16 strictly correlated electrons in a dome-shaped dot

In the continuous plane, 16 electrons have a density ρ ∝ (1 − r²/4)^(3/2) for r < 2. Pairs at distance d repel with w = 1/d. V is the least mean repulsion of any plan, a joint distribution of the 16 positions with density ρ.

Bounds on V and on integrals are rounded outwards (lower ones down, upper ones up), and percentages come from the printed numbers unless stated otherwise. The tangent's constant term is rounded down.

For a closed-form bound, project each position stereographically to a unit vector X in three dimensions, with r = 0.82 on the equator. Then 1/d = cc′/|X − X′| for c² = 1.64/(0.6724 + r²). By its tangent in |X − X′|² near 1.45², 1/|X − X′| is at least 0.7064 + 0.328 X·X′. The pair sums are squares of Σc and ΣcX less self-terms, and a mean square is at least the squared mean. With ∫ρc ≥ 16.52, ∫ρc² ≤ 18.02 and |∫ρcX| ≥ 0.41, this gives V ≥ ½[0.7064(16.52² − 18.02) + 0.328(0.41² − 18.02)] ≥ 87.

Upper bounds. The mean number N(r) within r is 1, 2, … at r = 0.319, 0.456, 0.565, 0.659, 0.746, 0.828, 0.907, 0.984, 1.06, 1.14, 1.22, 1.30, 1.40, 1.50, 1.64. Cut ρ into 1600 thin annuli of equal weight, deal them into 100 equally likely configurations, optimize each one's angles and rotate it at random. Placing electrons at N(r) = t, 1 + t, 2 + t, … for 0 < t < 1 gives V ≤ 101.517, the zigzag t, 2 − t, 2 + t, 4 − t, 4 + t, … gives 101.409, and annealing the deal gives 101.307 (7 s).

Lower bounds. Suppose w ≥ g = u(r) + u(r′) + Σ_{l≤L} K_l(r, r′) cos lθ at all radii and mutual angles θ, where each kernel K_l is positive semidefinite. Summed over all pairs and self-pairs, its term is a sum of squared multipole moments, which average at least those of ρ (zero for l > 0). So V ≥ 15∫ρu + ½∬ρρK₀ − ½Σ∫ρK_l(r, r). A semidefinite program finds g in 20 radial splines, and interval arithmetic checks it everywhere, lowering it slightly where needed. Gaps to the best plan are relative to its repulsion:
L | unknowns | V ≥ | gap | time | g at r = r′ = 0.98
0 | 210 | 68.128 | 33% | 5 s | 0.510
1 | 420 | 87.795 | 13% | 6 s | 0.720 + 0.315 cos θ
2 | 630 | 95.455 | 5.8% | 7 s | 0.844 + 0.496 cos θ + 0.162 cos 2θ
3 | 840 | 98.813 | 2.5% | 7 s | 0.927 + 0.621 cos θ + 0.264 cos 2θ + 0.091 cos 3θ
4 | 1050 | 100.302 | 0.99% | 9 s | 0.986 + 0.715 cos θ + 0.339 cos 2θ + 0.152 cos 3θ + 0.052 cos 4θ
6 | 1470 | 101.182 | 0.12% | 14 s | 1.050 + 0.819 cos θ + 0.425 cos 2θ + 0.221 cos 3θ + 0.108 cos 4θ + 0.046 cos 5θ + 0.014 cos 6θ
8 | 1890 | 101.236 | 0.070% | 20 s | 1.064 + 0.843 cos θ + 0.445 cos 2θ + 0.239 cos 3θ + 0.122 cos 4θ + 0.057 cos 5θ + 0.022 cos 6θ + 0.006 cos 7θ
12 | 2730 | 101.240 | 0.066% | 37 s | 1.064 + 0.842 cos θ + 0.443 cos 2θ + 0.239 cos 3θ + 0.122 cos 4θ + 0.057 cos 5θ + 0.022 cos 6θ + 0.007 cos 7θ + 0.001 cos 8θ + 0.001 cos 11θ
Terms of g under 0.0005 in size are left out.

So 101.240 ≤ V ≤ 101.307. What follows is uncertified. In the best plan, multipole fluctuations account for 3% of the unrounded gap (l = 0), 7% (l = 1), 4% (l = 2), 5% (l = 3), 2% (l = 4), 7% (l = 5), 2% (l = 6) and 2% (l = 8). The rest is any other l, w − g on the plan's pairs, and discretization.

The bound's derivative approximates the Kantorovich potential v = δV/δρ; a trap −v would balance the repulsion. The last three columns are averages over the best plan, for an electron at r and for the count within r:
r | N(r) | ρ | v − v(1.8) | r² × outward force | distance to nearest neighbour | count's variance
0.14 | 0.20 | 3.2 | 9.49 | 0.03 | 0.57 | 0.2
0.25 | 0.62 | 3.1 | 9.28 | 0.15 | 0.60 | 0.2
0.48 | 2.21 | 2.9 | 8.49 | 1.05 | 0.61 | 0.5
0.65 | 3.90 | 2.7 | 7.61 | 2.42 | 0.59 | 0.5
0.79 | 5.53 | 2.5 | 6.75 | 4.10 | 0.62 | 0.2
0.92 | 7.17 | 2.2 | 5.85 | 6.16 | 0.64 | 0.5
1 | 8.21 | 2.1 | 5.26 | 7.56 | 0.64 | 0.7
1.2 | 10.76 | 1.6 | 3.74 | 10.82 | 0.70 | 0.7
1.3 | 11.94 | 1.4 | 3.00 | 12.03 | 0.73 | 0.6
1.5 | 13.97 | 0.92 | 1.65 | 14.00 | 0.82 | 0.8
1.7 | 15.35 | 0.47 | 0.508 | 15.07 | 0.91 | 0.4
1.8 | 15.75 | 0.26 | 0 | 15.34 | 0.97 | 0.2

How closely the rounded series for g follow w at r = r′ = 0.98 (rounded and not yet lowered, they can slightly exceed it):
θ | w | L = 1 | L = 2 | L = 4 | L = 12
15° | 3.909 | 1.024 | 1.463 | 2.104 | 2.502
30° | 1.971 | 0.993 | 1.355 | 1.749 | 1.877
45° | 1.333 | 0.943 | 1.195 | 1.332 | 1.333
60° | 1.020 | 0.878 | 1.011 | 0.996 | 1.018
75° | 0.838 | 0.802 | 0.832 | 0.796 | 0.838
90° | 0.722 | 0.720 | 0.682 | 0.699 | 0.722
105° | 0.643 | 0.638 | 0.575 | 0.641 | 0.644
120° | 0.589 | 0.563 | 0.515 | 0.585 | 0.589
150° | 0.528 | 0.447 | 0.495 | 0.510 | 0.527
180° | 0.510 | 0.405 | 0.510 | 0.510 | 0.506

Each program's dual is a relaxed pair distribution. In any plan 16 + 2⟨Σ_{i<j} cos lθ⟩ is a mean square, but these distributions need to keep it nonnegative only for l ≤ L:
l | L = 1 | L = 2 | L = 4 | L = 12 | plan
1 | 0.2 | 0.1 | 0.3 | 0.1 | 0.2
2 | −217 | 1.1 | 0.8 | 1.4 | 1.6
3 | 59 | −206 | 0.5 | 0.9 | 0.5
4 | 235 | 72 | 7 | 1.2 | 2.1
5 | −53 | 38 | −155 | 13 | 12
6 | −180 | 205 | 92 | 8 | 6